Handy–Bessis bounds for the potential −1/r + 2r + 2r² (two dimensions, ℓ = 1)

A particle in two dimensions has H = ½p² + V(r), with V = −1/r + 2r + 2r² and ħ = m = 1. Its angular momentum is ℓ = 1. Bound the lowest level of this sector, E₀.

Bounds, including derived ones, are rounded outwards (lower ones down, upper ones up). Widths and widening factors come from the printed numbers.

The reduced radial function u obeys −0.5u″ + Uu = Eu, with U = 0.375r⁻² − r⁻¹ + 2r + 2r², and vanishes at the origin like r^(3/2). The lowest state has no node, so μₜ = ∫rᵗ Gu dr, with G = r^(3/2), are the moments of a positive measure. For a test function Gh, (H − E)Gh = GR with
  R = −0.5h″ − 1.5r⁻¹h′ + (2r² + 2r − r⁻¹ − E)h.
At E = E₀, ∫GRu dr = 0. Taking h = rᵗ gives
  2μₜ₊₂ + 2μₜ₊₁ − Eμₜ − μₜ₋₁ − 0.5t(t + 2)μₜ₋₂ = 0
With μ₀ = 1, in terms of E, μ₁ and μ₋₁,
  μ₂ = 0.5E − μ₁ + 0.5μ₋₁
  μ₃ = 0.5 − 0.5E + μ₁ + 0.5Eμ₁ + 0.25μ₋₁
  μ₄ = 1.5 + 0.5E + 0.25E² − 0.5μ₁ − Eμ₁ − 0.25μ₋₁ + 0.25Eμ₋₁
  μ₅ = −1.5 − 0.5E² + 3.75μ₁ + 1.5Eμ₁ + 0.25E²μ₁ + 0.5μ₋₁ − 0.125Eμ₋₁

Their Hankel matrix must be positive, also when weighted by r⁻¹. For instance,
  μ₂ − μ₁² = 0.5E − μ₁ + 0.5μ₋₁ − μ₁² ≥ 0
  μ₁μ₃ − μ₂² = −0.25E² + 0.5μ₁ + 0.5Eμ₁ − 0.5Eμ₋₁ + 0.5Eμ₁² + 1.25μ₁μ₋₁ − 0.25μ₋₁² ≥ 0
Where that fails, some h has R > 0, which the integral above forbids at E₀. At E = 3,
  h = r² − 3r + 2.6
  h′ = 2r − 3
  h″ = 2
  R = 2r⁴ − 4r³ − 3.8r² + 13.2r − 8.8 + 1.9r⁻¹
R is positive for r > 0, with minimum 0.27 at r ≈ 0.513. As h > 0 too, the local energy E + R/h exceeds E, and E₀ > 3 (Barta).
At E = 6,
  h = r⁴ − 4.7r³ + 5r² + 5r − 8
  h′ = 4r³ − 14.1r² + 10r + 5
  h″ = 12r² − 28.2r + 10
  R = 2r⁶ − 7.4r⁵ − 5.4r⁴ + 47.2r³ − 43.3r² − 15.75r + 23 + 0.5r⁻¹
R is positive for r > 0, with minimum 0.086 at r ≈ 1.21. Here h changes sign at r ≈ 1.53. Kept only where h < 0, so that hR < 0, the test function is a trial state of energy below E, so E₀ < 6.
The table has the best bounds found as more moments are used, each with an exactly checked h. Diagonalization guides the search for E. The interval's width is relative to the first excitation energy in this sector, E₁ − E₀ ≈ 4.97.

moments up to | matrix size | E₀ | width | seconds
r² | 2 | none | — | 0.02
r⁴ | 3 | ≥ 3.3 | — | 0.03
r⁶ | 4 | [3.88, 5.7] | 0.37 | 0.03
r⁸ | 5 | [4.13, 4.344] | 0.043 | 0.04
r¹⁰ | 6 | [4.284, 4.344] | 0.012 | 0.05
r¹² | 7 | [4.2988, 4.3060] | 0.0014 | 0.07
r¹⁴ | 8 | [4.3007, 4.30204] | 2.7×10⁻⁴ | 0.07
r¹⁶ | 9 | [4.30178, 4.30203] | 5.0×10⁻⁵ | 0.09
r²⁰ | 11 | [4.3018617, 4.3018662] | 9.1×10⁻⁷ | 0.1
r²⁴ | 13 | [4.30186553, 4.30186560] | 1.4×10⁻⁸ | 0.2

With moments up to r⁸: leaving out the matrix weighted by r⁻¹ widens the interval to [1.5, 7.5], by a factor of 28. Any positive factor may multiply both the measure and the test function, which changes the recursion. With moments up to r⁸, and factors scaled to the diagonalized state's size:

factor | E₀ | width
exp(−r) | [4.272, 4.41] | 0.028
exp(−3r) | [4.275, 4.312] | 0.0074
exp(−7r) | [4.281, 4.48] | 0.040
exp(−0.6r²) | [4.2986, 4.3057] | 0.0014
exp(−1.5r²) | ≤ 4.30228 | —
exp(−4r²) | ≤ 4.75 | —

With the factor exp(−0.6r²),
  R = −0.5h″ + (1.2r − 1.5r⁻¹)h′ + (1.28r² + 2r + 2.4 − r⁻¹ − E)h
  1.28μₜ₊₂ + 2μₜ₊₁ + [1.2(t + 2) − E]μₜ − μₜ₋₁ − 0.5t(t + 2)μₜ₋₂ = 0
At E = 4.297,
  h = r⁶ + 10r⁵ − 117r⁴ + 354r³ − 262r² − 523.4r + 783.55
  h′ = 6r⁵ + 50r⁴ − 468r³ + 1062r² − 524r − 523.4
  h″ = 30r⁴ + 200r³ − 1404r² + 2124r − 524
  R = 1.28r⁸ + 14.8r⁷ − 124.457r⁶ + 259.15r⁵ − 1.011r⁴ − 649.09r³ + 874.358r² − 461.0902r + 85.00565 + 1.55r⁻¹
R is positive for r > 0, with minimum 0.097 at r ≈ 1.20. Also h > 0, so E₀ > 4.297.
At E = 4.36,
  h = r⁴ − 4r³ + 3.4r² + 6.3r − 9.72
  h′ = 4r³ − 12r² + 6.8r + 6.3
  h″ = 12r² − 24r + 6.8
  R = 1.28r⁶ − 3.12r⁵ − 0.808r⁴ + 7.304r³ − 6.3456r² + 2.372r − 0.8488 + 0.27r⁻¹
R is positive for r > 0, with minimum 0.023 at r ≈ 1.41. Here h changes sign at r ≈ 1.86, so E₀ < 4.36.

moments up to | E₀ with this factor | width | seconds
r² | none | — | 0.01
r⁴ | [4.19, 5.4] | 0.24 | 0.03
r⁶ | [4.19, 4.340] | 0.030 | 0.03
r⁸ | [4.2986, 4.3057] | 0.0014 | 0.04
r¹⁰ | [4.30181, 4.30220] | 7.8×10⁻⁵ | 0.05
r¹² | [4.301837, 4.3018683] | 6.3×10⁻⁶ | 0.07
r¹⁴ | [4.30186521, 4.3018666] | 2.8×10⁻⁷ | 0.07

Together, these bounds put E₀ in [4.30186553, 4.30186560]. E₀ is concave in the coefficient of r² in V, with slope ⟨r²⟩. The same method gives E₀ ≥ 4.1616049 at 1.8 and E₀ ≥ 4.4376628 at 2.2. The chords to E₀ ≤ 4.30186560 at 2 put ⟨r²⟩ in [0.678, 0.702], and diagonalization gives 0.690.

Perturbation theory about the Coulomb potential −4.5/r, whose lowest state is r^(3/2) exp(−3r), multiplies that state by 1 + h₁ + h₂ + …, with
  h₁ = (42r − 11r² − 4r³)/18
  h₂ = (66595r² − 40720r³ − 7065r⁴ + 4392r⁵ + 720r⁶)/29160
Its partial sums, of the terms as rounded, compare with the best bounds on E₀ as follows.

order | energy term | sum | (sum − nearer bound)/(E₁ − E₀)
0 and 1 | 89/18 ≈ 4.944 | 4.944 | 0.13
2 | −706/729 ≈ −0.968 | 3.976 | −0.066
3 | ≈ 0.483 | 4.459 | 0.032
4 | ≈ −0.359 | 4.100 | −0.041
5 | ≈ 1.185 | 5.285 | 0.20
6 | ≈ −7.478 | −2.193 | −1.3

Let E* be the lowest level for ℓ = 2. With test functions r^(5/2) exp(−0.6r²) h,
  R = −0.5h″ + (1.2r − 2.5r⁻¹)h′ + (1.28r² + 2r + 3.6 − r⁻¹ − E)h
  1.28μₜ₊₂ + 2μₜ₊₁ + [1.2(t + 3) − E]μₜ − μₜ₋₁ − 0.5t(t + 4)μₜ₋₂ = 0
  μ₂ = (−90 + 25E − 50μ₁ + 25μ₋₁)/32
  μ₃ = (2650 − 625E − 670μ₁ + 400Eμ₁ + 375μ₋₁)/512
  μ₄ = (80150 − 32375E + 5000E² + 83150μ₁ − 20000Eμ₁ − 39375μ₋₁ + 5000Eμ₋₁)/8192
At E = 7,
  h = r² − 4.2r + 4.76
  h′ = 2r − 4.2
  h″ = 2
  R = 1.28r⁴ − 3.376r³ − 3.3072r² + 17.76r − 17.984 + 5.74r⁻¹
R is positive for r > 0, with minimum 0.070 at r ≈ 0.847. Also h > 0, so E* > 7.
At E = 7.26,
  h = r⁴ − 5r³ + 6.6r² + 4.2r − 11.11
  h′ = 4r³ − 15r² + 13.2r + 4.2
  h″ = 12r² − 30r + 13.2
  R = 1.28r⁶ − 4.4r⁵ − 0.412r⁴ + 17.876r³ − 25.1368r² + 13.348r − 3.1374 + 0.61r⁻¹
R is positive for r > 0, with minimum 0.026 at r ≈ 0.968. Here h changes sign at r ≈ 2.11, so E* < 7.26.
Moments up to r¹⁴ put E* in [7.1869502, 7.1869531], and E* − E₀ in [2.88508460, 2.88508757].